Bounds on the magnetization curve of the spin-1/2 Heisenberg antiferromagnet on a modulated kagome lattice, J = (1, 1/4, 2/3)

Spins 1/2 sit on an infinite kagome lattice with a periodic pattern of couplings. Its 2D cell has twelve sites (A1 to A6, B1 to B6), and B5(1,−1) is B5 shifted by (1,−1) cells. Each cell's 24 bonds form three symmetry classes:
class 1, J₁ = 1: A1–A2, A1–A6, A2–A3, A3–A4, A4–A5, A5–A6 (making hexagons)
class 2, J₂ = 1/4: B1–B5(1,−1), B1–B6(0,−1), B2–B3(−1,0), B2–B4(0,−1), B3–B4(1,−1), B5–B6(−1,0) (making triangles)
class 3, J₃ = 2/3: A1–B2, A1–B5, A2–B1, A2–B2, A3–B1, A3–B3, A4–B3, A4–B6, A5–B4, A5–B6, A6–B4, A6–B5 (making dodecagons)
H = Σ J Sᵢ·Sⱼ − h Σ Sᶻᵢ counts each bond once, with ħ = 1. Bound the ground-state energy per site e at every h ≥ 0, and the field h* at which all spins become polarized.

Decimal bounds and ranges are rounded outwards (lower ends down, upper ends up), the cone's coefficient of sin²θ up and its highest h down. Gaps and the trial energy's size come from the rounded bounds.

Let c₁, c₂, c₃ be the mean of ⟨S·S⟩ over each class, and m that of ⟨Sᶻ⟩, which by site letter is m = (1/2)m(A) + (1/2)m(B). Then e = (1/2)c₁ + (1/8)c₂ + (2/3)c₃ − hm. A piece with total spin T has Tᶻ ≤ T, so any rising line under its levels, plotted against T, is an operator inequality in Tᶻ. Averaged over the piece's symmetry copies, it holds for these means in any state. S₁, S₂, … are a piece's spins as listed, and a sum of spins shares its letter with its quantum number.

The bond A1–A2 has levels −3/4, 1/4 at T = 0, 1, so c₁ ≥ max[−3/4, 2m(A) − 3/4].
The bond B1–B5(1,−1) likewise gives c₂ ≥ max[−3/4, 2m(B) − 3/4].
The bond A1–B2 likewise gives c₃ ≥ max[−3/4, m(A) + m(B) − 3/4].
(a) On the triangle {A1, A2, B2}, T = S₁+S₂+S₃ gives S₁·S₂ + S₁·S₃ + S₂·S₃ = (1/2)T(T+1) − 9/8. Its lowest level for each T is −3/4, 3/4 at T = 1/2, 3/2, and Tᶻ averages to 2m(A) + m(B). So
  c₁ + 2c₃ ≥ max[−3/4, 3m(A) + (3/2)m(B) − 3/2].
(b) On the two-arm star {A1, A2, A6}, K = S₂+S₃ and T = S₁+K give S₁·K = (1/2)T(T+1) − (1/2)K(K+1) − 3/8. Its lowest level for each T is −1, 1/2 at T = 1/2, 3/2, and Tᶻ averages to 3m(A). So
  2c₁ ≥ max[−1, (9/2)m(A) − 7/4].

Minimizing e under these, with c₁ ≤ 1/4, c₂ ≤ 1/4, c₃ ≤ 1/4, |m(A)| ≤ 1/2 and |m(B)| ≤ 1/2, gives a broken line:
h | optimal c₁, c₂, c₃ | optimal m(A), m(B) | e ≥
0 to 1/2 | −1/2, −3/4, −1/8 | 1/8, 0 | −41/96 − (1/16)h
1/2 to 1 | −1/2, −1/4, −1/8 | 1/8, 1/4 | −35/96 − (3/16)h
1 to 2 | −1/2, 1/4, −1/8 | 0, 1/2 | −29/96 − (1/4)h
2 to 8/3 | −1/2, 1/4, 1/16 | 1/8, 1/2 | −17/96 − (5/16)h
above 8/3 | 1/4, 1/4, 1/4 | 1/2, 1/2 | 31/96 − (1/2)h
As e is concave in h, and its slope is at least −1/2, only the corners need proof, each by a positive combination of the inequalities:
  h = 0: e = (1/8)c₂ + (1/3)(c₁ + 2c₃) + (1/6)c₁ ≥ −3/32 − 1/4 − 1/12 = −41/96
  h = 1/2: e = (1/8)(c₁ − 2m(A)) + (1/8)(c₂ − 2m(B)) + (1/3)(c₁ + 2c₃) + (1/24)c₁ ≥ −3/32 − 3/32 − 1/4 − 1/48 = −11/24
  h = 1: e = (1/8)(c₂ − 2m(B)) + (1/6)(c₁ + 2c₃) + (1/12)(2c₁ + 4c₃ − 6m(A) − 3m(B)) + (1/6)c₁ ≥ −3/32 − 1/8 − 1/4 − 1/12 = −53/96
  h = 2: e = (1/4)(−m(B)) + (1/8)(c₂ − 2m(B)) + (1/6)(2c₁ + 4c₃ − 6m(A) − 3m(B)) + (1/6)c₁ ≥ −1/8 − 3/32 − 1/2 − 1/12 = −77/96
  h = 8/3: e = (7/12)(−m(B)) + (1/6)(c₁ − 2m(A)) + (1/8)(c₂ − 2m(B)) + (1/6)(2c₁ + 4c₃ − 6m(A) − 3m(B)) ≥ −7/24 − 1/8 − 3/32 − 1/2 = −97/96

Trial states give upper bounds. In the cone state the spins have azimuth 0° at A1, 140° at A2, 0° at A3, 140° at A4, 0° at A5, 140° at A6, 250° at B1, 250° at B2, 250° at B3, 250° at B4, 250° at B5, 250° at B6, advancing by 240° and 120° per cell along the axes, and one polar angle θ. So e ≤ −0.1683 sin²θ + (31/96) cos²θ − (1/2)h cos θ, which is least at cos θ ≈ 0.5089 h, up to 1.
State 1 has A1 and A3 down and the rest up: c₁ = −1/12, c₂ = 1/4, c₃ = 1/12 and m = 1/3, so e ≤ 13/288 − (1/3)h.
State 2 has all spins up: c₁ = 1/4, c₂ = 1/4, c₃ = 1/4 and m = 1/2, so e ≤ 31/96 − (1/2)h.

The pieces are added one at a time below. Gaps are relative to 0.168, the size of the trial energy at h = 0. The last column is what the inequalities allow once e is at most the trial energy, before that is rounded.
h | e ≥ from bonds | with (a) | with (b) | e ≤ | gap | m over its saturated value
0 | −0.969 | −0.469 | −0.428 | −0.168 (cone) | 155% | ≤ 0.64
0.5 | −0.969 | −0.469 | −0.459 | −0.200 (cone) | 154% | ≤ 0.75
1 | −0.969 | −0.594 | −0.553 | −0.295 (cone) | 154% | ≤ 0.86
1.5 | −0.969 | −0.719 | −0.678 | −0.454 (state 1) | 133% | 0.03 to 0.96
2 | −1.011 | −0.844 | −0.803 | −0.677 (state 2) | 75% | 0.29 to 1.00
2.5 | −1.136 | −0.969 | −0.959 | −0.927 (state 2) | 19% | 0.50 to 1.00

Above h = 8/3 the lower bound equals the polarized state's energy, so h* ≤ 8/3 < 2.667. The cone is lower than that state up to h = 1.964. Small tilts εu, with u = 1, −1, 1, −1, 1, −1, 0, 0, 0, 0, 0, 0 on A1, A2, A3, A4, A5, A6, B1, B2, B3, B4, B5, B6, do better. As Σ(uᵢ − uⱼ)² is 24, 0 and 12 by class, they change a cell's energy by ε²/2 times hΣSᵢuᵢ² − ΣJSᵢSⱼ(uᵢ − uⱼ)² = 3h − 8, which is negative for h < 8/3. So h* = 8/3 exactly.